A donor in a square quantum well in a strong magnetic field

A unit charge sits at the origin, and the electron is kept to 0 < z < 2 by hard walls, with no image forces. In effective atomic units the nonrelativistic electron has H = ½(p + A)² − 25 − 1/r, with A = 25(−y, x, 0), so B = 50, and the lowest Landau level is at 0. In the 3D continuum, enclose E, the second level with L_z = −1.

Bounds, including those on constants and percentages, are rounded outwards (lower ones down, upper ones up), as are the least and greatest depths. Gaps and percentages come from the printed numbers.

Since 1/r ≤ 1/z, one-dimensional hydrogen gives E ≥ −1/8. Binding is measured from the empty well's second level, ½π² ≈ 4.934802.

The Landau level n costs 50n. Let Vₙ(z) be the attraction's element between levels 0 and n. A unit charge at the origin has V₀ = 5·[(1 − 2ζ²)g + 2ζ]/2, with ζ = 5·|z| and g = √π exp(ζ²) erfc ζ. That peaks at ½√(25π) ≤ 4.44, where (Vₙ/V₀)² = 1/8, 3/64 and 25/1024 for n = 1, 2, 3, and falls as 1/|z| − 0.04/|z|³. On n ≥ 1, a computed matrix norm gives 1/r ≤ 0.73n√B, so the attraction and E use at most 0.73/√50 + 4.9349/50 ≤ 0.21 of those levels' cost. Completing the square on them puts E between the second levels of the 1D wells V₀ and
  W = V₀ + Y/0.79,  Y = Σ Vₙχₙ over all n ≥ 1.
Freezing z gives χₙ = Vₙ/(50n), and Schur's test allows the smoothed χₙ = (50n + ½p_z²)⁻¹Vₙ, taken on the whole line. The table's Y is summed from unrounded Vₙ.
z | axial attraction | V₀ | V₁ | V₂ | frozen Y | smoothed Y
0 | ∞ | 4.43 | 1.57 | 0.96 | 0.066 | 0.048
0.075 | 13.3 | 4.06 | 1.23 | 0.66 | 0.037 | 0.032
0.15 | 6.67 | 3.47 | 0.819 | 0.36 | 0.015 | 0.015
0.3 | 3.33 | 2.51 | 0.351 | 0.10 | 0.0026 | 0.0032
0.6 | 1.67 | 1.52 | 0.0880 | 0.012 | 1.6e-4 | 2.0e-4
1.5 | 0.667 | 0.655 | 0.00776 | 2.3e-4 | 1.2e-6 | 1.3e-6

The nodes of u″ = −q²u, q² = 2(depth + ε), count the levels below ε. Take ε = 3.55 with the frozen W's greatest depth in each step, and ε = 3.75 with V₀'s least. Start from u(0) = 0, and carry q and u′/u unrounded.
z | greatest | q | final u′/u | least | q | final u′/u
0 to 0.15 | 4.52 | 4.02 | 5.84 | 3.46 | 3.80 | 5.93
0.15 to 0.21 | 3.49 | 3.75 | 3.67 | 3.03 | 3.68 | 3.75
0.21 to 0.27 | 3.05 | 3.63 | 2.34 | 2.66 | 3.58 | 2.41
0.27 to 0.33 | 2.68 | 3.53 | 1.39 | 2.36 | 3.50 | 1.46
0.33 to 0.38 | 2.38 | 3.44 | 0.735 | 2.15 | 3.44 | 0.801
0.38 to 0.44 | 2.16 | 3.38 | 0.0388 | 1.93 | 3.37 | 0.105
0.44 to 0.5 | 1.95 | 3.32 | −0.629 | 1.75 | 3.32 | −0.560
0.5 to 0.56 | 1.77 | 3.26 | −1.33 | 1.6 | 3.27 | −1.25
0.56 to 0.65 | 1.61 | 3.21 | −2.60 | 1.41 | 3.21 | −2.50
0.65 to 0.8 | 1.43 | 3.16 | −7.30 | 1.18 | 3.14 | −6.89
0.8 to 1.2 | 1.19 | 3.08 | 2.80 (after a node) | 0.811 | 3.02 | 2.96 (after a node)
1.2 to 1.3 | 0.814 | 2.95 | 1.48 | 0.75 | 3.00 | 1.56
1.3 to 1.5 | 0.753 | 2.93 | −0.355 | 0.653 | 2.97 | −0.327
1.5 to 1.6 | 0.656 | 2.90 | −1.27 | 0.614 | 2.95 | −1.27
1.6 to 2 | 0.617 | 2.89 | −1090 | 0.495 | 2.91 | 537 (after a node)
With 1 and 2 nodes, 3.55 ≤ E ≤ 3.75.

With fine steps, and χ₁ to χ_N smoothed and used in the trial f(z)(|0⟩ + Σχₙ|n⟩):
N | lower | upper | gap/binding | seconds
0 | 3.6554 | 3.6569 | 0.12% | 0.09
1 | 3.65537 | 3.65630 | 0.073% | 0.09
3 | 3.65535 | 3.65625 | 0.070% | 0.09
10 | 3.65535 | 3.65625 | 0.070% | 0.09
Relative gaps use the electron's binding energy at the best upper bound, 1.278552. The adiabatic approximation, which keeps V₀ alone, has its level between 3.65674 and 3.65683. So the fine steps account for a gap of at most 0.0071%, and that approximation misses between 0.038% and 0.12% of the binding. The binding energy is overstated 4.0 times by 1/r ≤ 1/z.

The adiabatic state has ⟨V₀⟩ ≈ 1.27, ⟨z⟩ ≈ 1.0 and √⟨z²⟩ ≈ 1.15 (uncertified), and rms distance from the axis √(4/50) ≈ 0.283.

Varying the lower wall's z at fixed width:
lower wall's z | lower | upper
0 | 3.65535 | 3.65625
−0.25 | 3.1097 | 3.1121
−0.5 | 2.8262 | 2.8288
−0.75 | 2.9134 | 2.9155
−1 | 3.0145 | 3.0163